Relaxation rate of a birth–death process with saturable gain

A count n = 0, 1, 2, … rises by one at rate b(n) = 2(n + 1)/(n + 7) (saturable gain) and falls by one at rate d(n) = 0.5n (decay). Bound the generator's gap Δ, with no cut-off on n.

Bounds are rounded outwards (lower ones down, upper ones up). Percentages come from the printed bounds.

For any observable f, the differences f(n+1) − f(n) decay under a tridiagonal matrix whose row n is −d(n), a(n) = b(n) + d(n+1), −b(n+1). Constants drop out, so its lowest level is Δ. A positive trial vector with successive ratios v(n) gives Chen's Barta-type bound Δ ≥ inf κ(n), κ = a(n) − d(n)/v(n−1) − b(n+1)v(n).
With v = 1, κ = (n² + 15n + 32)/[2(n + 7)(n + 8)], and runs 2/7, 1/3, 11/30, 43/110, 9/22, 11/26, …. Its least value is at n = 0, so Δ ≥ 2/7.

From π(n+1)/π(n) = b(n)/d(n+1), the equilibrium π runs 0.48, 0.28, 0.14, 0.062, 0.025, 0.0090, 0.0030, …, with median 1. Hardy's inequality gives Δ ≥ 1/(4B), where B is the largest product of a tail's probability and the resistance Σ1/(πb) between it and the median. From the unrounded π, the largest on each side are 1/b(0) = 7/2 for n = 0 and 0.0994 × 18.0 for n ≥ 3. So Δ ≥ 1/(4 × 3.5) ≥ 0.0714.

To force κ ≥ x, take p(n) = b(n+1)v(n) from the pivots p(n) = a(n) − x − b(n)d(n)/p(n−1):
n | b | d | a | p at x = 0.333, rounded down | at 0.335, up
0 | 2/7 | 0 | 11/14 | 0.452 | 0.451
1 | 0.5 | 0.5 | 1.5 | 0.613 | 0.611
2 | 2/3 | 1 | 13/6 | 0.746 | 0.741
3 | 0.8 | 1.5 | 2.8 | 0.858 | 0.846
4 | 10/11 | 2 | 75/22 | 0.956 | 0.925
5 | 1 | 2.5 | 4 | 1.05 | 0.963
6 | 14/13 | 3 | 119/26 | 1.16 | 0.888
7 | 8/7 | 3.5 | 36/7 | – | 0.304
8 | 1.2 | 4 | 5.7 | – | −10.4
As p(6) ≥ b(7), continue with v = 1. Then κ(7 + j) − 0.333 ≥ (167j² + 4843j + 23070)/[1000(j + 14)(j + 15)] ≥ 0, so Δ ≥ 0.333. The pivot −10.4 shows that a finite block has a level at or below 0.335, so Δ ≤ 0.335.

The same two tests, with x optimized:
pivots kept | tail v | Δ ≥ | Δ ≤ | width over the best upper bound | seconds
2 | 1 | 0.308 | 0.529 | 66% | 0.1
4 | 1 | 0.3290 | 0.376 | 14% | 0.1
6 | 1 | 0.33333 | 0.3413 | 2.4% | 0.1
7 | 1 | 0.33376 | 0.3367 | 0.88% | 0.1
9 | 1 | 0.333939 | 0.33422 | 0.084% | 0.1
11 | 1 | 0.333952 | 0.333973 | 0.0063% | 0.1
13 | 1 | 0.333953 | 0.333955 | <0.001% | 0.1

So 0.333953 ≤ Δ ≤ 0.333955, a width of under 0.001% of the upper bound. Hardy reaches 21% of that bound, and v = 1 reaches 86%. The test function n has ⟨b⟩/Var n ≈ 0.455/1.35, about 1.01 times that bound (uncertified).